Casimir bounds for a Heisenberg magnet in a field on a star with four arms

Site i has spin sᵢ and spin vector Sᵢ (ħ = 1). Enclose the lowest eigenvalue E₀ of
  (a) H = 3S₁·S₂ + S₁·S₃ + 3S₁·S₄ + 3S₁·S₅ − 12Σᵢ Sᵢᶻ, with spin 2 on site 1; 3/2 on sites 2, 3, 4 and 5
  (b) H = 2S₁·S₂ + S₁·S₃ + S₁·S₄ + S₁·S₅ − Σᵢ Sᵢᶻ, with all spins 1/2
  (c) H = S₁·S₂ + S₁·S₃ + S₁·S₄ + S₁·S₅ − (1/2)Σᵢ Sᵢᶻ, with all spins 1/2

Bounds are rounded outwards (lower ones down, upper ones up). Percentages come from the rounded numbers as printed.

(a) Giving each term its own lowest eigenvalue, E₀ ≥ −141. Larger blocks can do better, and the addition of angular momenta solves some of them.

If the spins of two groups of sites add up to p ≥ q, the scalar product of their spin vectors is at least −q(p + 1). Two groups of sites whose spins add up to p and q have, at total spin S, a scalar product of at least [S(S+1) − p(p+1) − q(q+1)]/2. When a block's field μ equals one of its allowed values of S, S(S+1)/2 − μS is least there. Allowing single bonds to take shares of the field, write H as the sum of the left sides in
  9(−S₂ᶻ) ≥ −27/2
  12(−S₃ᶻ) ≥ −18
  (15/2)(−S₄ᶻ) ≥ −45/4
  (15/2)(−S₅ᶻ) ≥ −45/4
  S₁·S₂ ≥ −(3/2)·3 = −9/2
  2[S₁·S₂ − (3/2)(S₁ + S₂)ᶻ] ≥ 2[(15/4 − 6 − 15/4)/2 − 9/4] = −21/2
  S₁·S₃ ≥ −9/2
  3[S₁·S₄ − (3/2)(S₁ + S₄)ᶻ] ≥ 3[(15/4 − 6 − 15/4)/2 − 9/4] = −63/4
  3[S₁·S₅ − (3/2)(S₁ + S₅)ᶻ] ≥ −63/4
The shared terms add up: −9 − 2·(3/2) = −12 for S₂ᶻ; −15/2 − 3·(3/2) = −12 for S₄ᶻ, S₅ᶻ; 1 + 2 = 3 for S₁·S₂; −2·(3/2) − 3·(3/2) − 3·(3/2) = −12 for S₁ᶻ. So E₀ ≥ −105.

Allowing stars (a site with some of its neighbours), write H as the sum of the left sides in
  7(−S₃ᶻ) ≥ −21/2
  2[S₁·(S₂ + S₄ + S₅) − (7/2)(S₁ + S₂ + S₄ + S₅)ᶻ] ≥ 2[(63/4 − 6 − 99/4)/2 − 49/4] = −79/2
  S₁·(S₂ + S₃ + S₄ + S₅) − 5(S₁ + S₂ + S₃ + S₄ + S₅)ᶻ ≥ (30 − 6 − 42)/2 − 25 = −34
Here −7 − 1·5 = −12 for S₃ᶻ; 2 + 1 = 3 for S₁·S₂, S₁·S₄, S₁·S₅; −2·(7/2) − 1·5 = −12 for S₁ᶻ, S₂ᶻ, S₄ᶻ, S₅ᶻ. So E₀ ≥ −84.

For an upper bound, take the state with
  S₂ + S₄ + S₅ (spin 9/2) and S₁ coupled to spin 5/2 up, with scalar product −11 and ⟨S₁ᶻ⟩ = −10/7, ⟨S₂ᶻ⟩ = ⟨S₄ᶻ⟩ = ⟨S₅ᶻ⟩ = 55/42
  S₃ᶻ = 3/2
In a group of sites at its largest spin p, Sᵢ acts as sᵢ/p times the group's spin, and an inner bond gives sᵢsⱼ. The moments follow from a rule: if spins p and q are coupled to total spin S with Sᶻ = S, the first has the mean z component [S(S+1) + p(p+1) − q(q+1)]/(2S + 2). A bond between separate factors of the state gives ⟨Sᵢᶻ⟩⟨Sⱼᶻ⟩. This gives ⟨H⟩ = 3·(−11/3) + (−10/7)·(3/2) + 3·(−11/3) + 3·(−11/3) − 12·4 = −582/7 ≤ −83.1428.

Hence −84 ≤ E₀ ≤ −83.1428, a gap of 1.0% of the trial energy's depth below the spectrum's mean (at 0). Numerically (uncertified) E₀ ≈ −83.5380, so the lower bound has 54% of the slack.

(b) Term by term, E₀ ≥ −25/4.

Allowing single bonds to take shares of the field, write H as the sum of the left sides in
  −S₃ᶻ ≥ −1/2
  −S₄ᶻ ≥ −1/2
  −S₅ᶻ ≥ −1/2
  S₁·S₂ ≥ −(1/2)·(3/2) = −3/4
  S₁·S₂ − (S₁ + S₂)ᶻ ≥ (2 − 2·(3/4))/2 − 1 = −3/4
  S₁·S₃ ≥ −3/4
  S₁·S₄ ≥ −3/4
  S₁·S₅ ≥ −3/4
Here 1 + 1 = 2 for S₁·S₂. So E₀ ≥ −21/4 = −5.25.

Allowing stars, write H as the sum of the left sides in
  S₁·S₂ ≥ −3/4
  (3/5)S₁·(S₂ + S₃ + S₄ + S₅) ≥ −(3/5)·(1/2)·3 = −9/10
  (2/5)[S₁·(S₂ + S₃ + S₄ + S₅) − (5/2)(S₁ + S₂ + S₃ + S₄ + S₅)ᶻ] ≥ (2/5)[(35/4 − 3/4 − 6)/2 − 25/4] = −21/10
Here 1 + 3/5 + 2/5 = 2 for S₁·S₂; 3/5 + 2/5 = 1 for S₁·S₃, S₁·S₄, S₁·S₅; −(2/5)·(5/2) = −1 for S₁ᶻ, S₂ᶻ, S₃ᶻ, S₄ᶻ, S₅ᶻ. So E₀ ≥ −15/4 = −3.75.

For an upper bound, take the state with
  S₂ + S₃ + S₄ + S₅ (spin 2) and S₁ coupled to spin 3/2 up, with scalar product −3/2 and ⟨S₁ᶻ⟩ = −3/10, ⟨S₂ᶻ⟩ = ⟨S₃ᶻ⟩ = ⟨S₄ᶻ⟩ = ⟨S₅ᶻ⟩ = 9/20
This gives ⟨H⟩ = 2·(−3/8) − 3/8 − 3/8 − 3/8 − 3/2 = −27/8 = −3.375.

Hence −3.75 ≤ E₀ ≤ −3.375, a gap of 11% of the trial energy's depth below the spectrum's mean (at 0). Numerically E₀ ≈ −3.4747, so the lower bound has 73% of the slack.

(c) Term by term, E₀ ≥ −17/4.

Allowing single bonds to take shares of the field, write H as the sum of the left sides in
  (1/2)(−S₃ᶻ) ≥ −1/4
  (1/2)(−S₄ᶻ) ≥ −1/4
  (1/2)(−S₅ᶻ) ≥ −1/4
  (1/2)S₁·S₂ ≥ −(1/2)·(1/2)·(3/2) = −3/8
  (1/2)[S₁·S₂ − (S₁ + S₂)ᶻ] ≥ (1/2)[(2 − 2·(3/4))/2 − 1] = −3/8
  S₁·S₃ ≥ −3/4
  S₁·S₄ ≥ −3/4
  S₁·S₅ ≥ −3/4
Here 1/2 + 1/2 = 1 for S₁·S₂. So E₀ ≥ −15/4 = −3.75.

Allowing stars, write H as the sum of the left sides in
  (4/5)S₁·(S₂ + S₃ + S₄ + S₅) ≥ −(4/5)·(1/2)·3 = −6/5
  (1/5)[S₁·(S₂ + S₃ + S₄ + S₅) − (5/2)(S₁ + S₂ + S₃ + S₄ + S₅)ᶻ] ≥ (1/5)[(35/4 − 3/4 − 6)/2 − 25/4] = −21/20
Here 4/5 + 1/5 = 1 for S₁·S₂, S₁·S₃, S₁·S₄, S₁·S₅; −(1/5)·(5/2) = −1/2 for S₁ᶻ, S₂ᶻ, S₃ᶻ, S₄ᶻ, S₅ᶻ. So E₀ ≥ −9/4 = −2.25.

For an upper bound, take the state with
  S₂ + S₃ + S₄ + S₅ (spin 2) and S₁ coupled to spin 3/2 up, with scalar product −3/2 and ⟨S₁ᶻ⟩ = −3/10, ⟨S₂ᶻ⟩ = ⟨S₃ᶻ⟩ = ⟨S₄ᶻ⟩ = ⟨S₅ᶻ⟩ = 9/20
This gives ⟨H⟩ = −3/8 − 3/8 − 3/8 − 3/8 − (1/2)·(3/2) = −9/4 = −2.25. The bounds meet, so E₀ = −9/4 = −2.25.